Boundary terms in a cluster bound for the Hubbard model on a chain with four-rings and four sites per cell at n = 1

Spin-½ electrons move on an infinite one-dimensional lattice with sites A, B, C and D in each cell. Each cell's bonds, with the far end's cell offset in brackets, are of four types:
  α: A–C, B–C
  β: C–D
  γ: A–B(1)
  δ: C–C(1)
Coordination numbers are 2 for A and B, 5 for C, and 1 for D.

  H = −Σ_bonds t T_ij + Σ_sites (U/2) q_i²,

with T_ij = Σ_σ (c†_iσ c_jσ + h.c.) and q_i = n_i − 1. Here t = 1 and U = 4. There is n = 1 electron per site, and e is the ground-state energy per site.

Take the cluster A0 B0 C0 D0 B1 C1, with sites numbered 1 to 6 in that order. Sites are named by position, so B1 is site B of cell 1. Which equalities between the means of equivalent operators raise its lower bound on e most, starting from equal weights?

Bounds are rounded outwards (lower ones down, upper ones up). Gaps and percentages come from the printed numbers.

Averaging a ground state over the lattice's symmetries keeps its energy and gives equivalent terms equal means. The equivalent sites are A ~ B. So if a cluster operator h has the same total coefficient, for each type of term, as one cell of H, then 4e = ⟨h⟩, which is at least the lowest level λ of h over all sectors of particle number and Sᶻ. Particle–hole symmetry makes a chemical potential unnecessary. A cluster's means refer to the lowest state of h, or to a mixture if there are several. The cluster has the bonds α 13 23 56, β 34, γ 15, δ 36. Equal weights give
  h = −(2/3)(T_13 + T_23 + T_56) − (T_15 + T_34 + T_36) + (4/3)(q_1² + q_2² + q_5²) + (q_3² + q_6²) + 2 q_4²,
and e ≥ −0.7799. The largest sector has 400 states. Some of the means that should agree are (uncertified)
  q_1² 0.219, q_2² 0.083, q_5² 0.239;
  q_3² 0.322, q_6² 0.204;
  T_13 0.304, T_23 0.720, T_56 0.507.

Upper bounds come from trial states. Uncorrelated sites, filled at random so as to minimize just the on-site terms, have energy 0. A Hartree–Fock state in a doubled cell (local spins up to 0.45, hardly any net spin) gives e ≤ −0.5274. Matrix-product states of bond dimension 16, 40 and 100 give e ≤ −0.6017, −0.6145 and −0.6147. A gap is the distance from a lower bound to −0.6147, relative to the energy 0.6147 gained over the uncorrelated sites.

If operators F and G are equivalent in the lattice, a multiple of F − G may be added to h, and the best one forces ⟨F⟩ = ⟨G⟩. We write S_i for the spin at i, X_ij = Σ_σ (c†_iσ c_jσ + h.c.)(n_i,−σ − ½), Y_ij = Σ_σ (c†_iσ c_jσ + h.c.)(n_i,−σ − n_j,−σ)², S_ij = ½ c†_i σ c_j + h.c. (σ being the Pauli matrices) and R_kij = c†_k↑ c†_k↓ (c_i↓ c_j↑ + c_j↓ c_i↑) + h.c. For the five types of operator whose means disagree most, among simple ones on up to three orbitals, imposing just the most violated relation gives
  T_23 − T_13, with mean 0.416: e ≥ −0.7709;
  Y_23 − Y_13, with mean 0.357: e ≥ −0.7706;
  q_3² T_15 − q_6² T_15, with mean 0.201: e ≥ −0.7599;
  q_1² T_34 − q_2² T_34, with mean 0.196: e ≥ −0.7581;
  q_5² − q_2², with mean 0.156: e ≥ −0.7593.
Each step below makes such trials and keeps the best, reoptimizing all coefficients. An arrow is a translation, and ~ another symmetry.
step | F | G | their sites | ⟨F⟩, ⟨G⟩ before | both after | lower bound | its rise as a share of the starting gap
1 | q_1² T_34 | q_2² T_34 | A0 C0 D0 ~ B0 C0 D0 | 0.242, 0.046 | 0.104 | −0.7581 | 13%
2 | T_23 | T_13 | B0 C0 ~ A0 C0 | 0.970, 0.288 | 0.533 | −0.7354 | 14%
3 | q_3² | q_6² | C0 → C1 | 0.313, 0.203 | 0.278 | −0.7204 | 9.1%
4 | q_5² | q_2² | B1 → B0 | 0.207, 0.083 | 0.153 | −0.7018 | 11%
5 | S_6·S_35 | S_3·S_16 | C1 C0 B1 ~ C0 A0 C1 | −0.021, −0.102 | −0.057 | −0.6993 | 1.5%
6 | Y_56 | Y_23 | B1 C1 → B0 C0 | 0.470, 0.302 | 0.333 | −0.6964 | 1.8%
7 | Y_13 | Y_56 | A0 C0 ~ B1 C1 | 0.411, 0.333 | 0.381 | −0.6944 | 1.2%
8 | X_61 | X_35 | C1 A0 ~ C0 B1 | 0.116, 0.085 | 0.093 | −0.6934 | 0.6%
9 | S_1·S_6 | S_3·S_5 | A0 C1 ~ C0 B1 | 0.108, 0.087 | 0.092 | −0.6918 | 1.0%
10 | S_1·S_35 | S_5·S_16 | A0 C0 B1 ~ B1 A0 C1 | −0.025, −0.064 | −0.033 | −0.6911 | 0.4%
11 | R_314 | R_324 | C0 A0 D0 ~ C0 B0 D0 | 0.113, 0.096 | 0.110 | −0.6899 | 0.7%
12 | X_42 | X_41 | D0 B0 ~ D0 A0 | 0.054, 0.024 | 0.031 | −0.6889 | 0.6%
13 | S_2·S_3 | S_5·S_6 | B0 C0 → B1 C1 | −0.086, −0.133 | −0.115 | −0.6875 | 0.8%
14 | q_3 T_24 | q_3 T_14 | C0 B0 D0 ~ C0 A0 D0 | −0.100, −0.114 | −0.110 | −0.6869 | 0.4%
15 | S_1·S_4 | S_2·S_4 | A0 D0 ~ B0 D0 | 0.141, 0.112 | 0.139 | −0.6866 | 0.2%

At step 4 the largest mismatch, 0.304 between Y_56 and Y_23, would have gained 0.0049, against 0.0186 for the one kept. Steps 1, 5, 6, 7, 8, 9, 10, 11, 12, 13, 14 and 15 bring in operators that h did not contain. Rounded to three decimals, the final certificate adds to h
  0.08(q_1² T_34 − q_2² T_34) + 0.679(T_23 − T_13) + 0.947(q_3² − q_6²) + 1.266(q_5² − q_2²) + 0.588(S_6·S_35 − S_3·S_16) + 0.156(Y_56 − Y_23) + 0.173(Y_13 − Y_56) + 0.286(X_61 − X_35) + 0.325(S_1·S_6 − S_3·S_5) + 0.186(S_1·S_35 − S_5·S_16) + 0.804(R_314 − R_324) + 0.41(X_42 − X_41) + 0.233(S_2·S_3 − S_5·S_6) + 0.404(q_3 T_24 − q_3 T_14) + 0.104(S_1·S_4 − S_2·S_4).
With 0, 1, 2, … electrons the lowest levels are about 8.00, 4.24, 1.08, −1.31, −2.735, −2.746, −2.746, −2.746, −2.735, −1.31, 1.08, 4.24, 8.00. The proved minimum gives e ≥ −2.7465/4 ≥ −0.6867. A separate certificate, not shown, has less rounded coefficients, and its own minimum over all particle numbers gives −0.6866.

Optimizing the weights of H's terms imposes 5 relations and gives −0.7006. Whole families, with P_ij = c†_i↑ c†_i↓ c_j↓ c_j↑ + h.c., add to that:
family | more relations | lower bound | share of that gap closed
+ Y_ij | 2 | −0.6950 | 6.5%
+ q_k² S_i·S_j | 11 | −0.6950 | 6.5%
+ X_ij | 5 | −0.6951 | 6.4%
+ S_i·S_j | 4 | −0.6957 | 5.7%
+ S_k·S_ij | 4 | −0.6970 | 4.2%
+ P_ij | 4 | −0.6974 | 3.7%
+ q_k² T_ij | 7 | −0.6975 | 3.6%
+ q_i q_j | 4 | −0.6980 | 3.0%
+ q_i² q_j² | 4 | −0.6985 | 2.4%
+ R_kij | 4 | −0.6993 | 1.5%
+ q_k T_ij | 4 | −0.6999 | 0.8%
+ the families on up to two orbitals together | 23 | −0.6893 | 13%
+ the families on up to three orbitals together | 53 | −0.6845 | 19%
The first eight families' largest mismatches at the optimized weights are Y_56 0.441 against Y_23 0.318; q_6² S_1·S_3 −0.003 against q_3² S_5·S_6 −0.034; X_12 0.048 against X_21 −0.003; S_2·S_3 −0.080 against S_5·S_6 −0.174; S_6·S_35 −0.024 against S_3·S_16 −0.094; P_35 −0.011 against P_16 −0.025; q_5² T_13 0.038 against q_1² T_56 0.017; q_3 q_5 −0.011 against q_1 q_6 −0.025.
The last row took 5 s from a warm start, and the 15 chosen relations reach 98% of its gain over their starting point.

The gap 0.0698 of the best bound splits among the terms of H by the difference of their uncertified means:
term | coefficient per site | mean in the bound | in the best trial state | part of the gap
q_i² on A and B | 1 | 0.1631 | 0.1873 | 0.0242
q_i² on C | 0.5 | 0.2984 | 0.2717 | −0.0134
q_i² on D | 0.5 | 0.1169 | 0.1420 | 0.0126
T_ij on α bonds | −0.5 | 0.4933 | 0.5975 | −0.0521
T_ij on β bonds | −0.25 | 0.9761 | 1.1580 | −0.0455
T_ij on γ bonds | −0.25 | 1.1340 | 1.2031 | −0.0173
T_ij on δ bonds | −0.25 | 1.1242 | 0.4795 | 0.1612
These approximate parts add up to 0.0697.

Result: −0.6845 ≤ e ≤ −0.6147, a gap of 11%. The lower bound comes from adding the families on up to three orbitals together, by a separate certificate that is not shown. The best mean-field energy found, −0.5274, is too high by 0.0873 to 0.1571.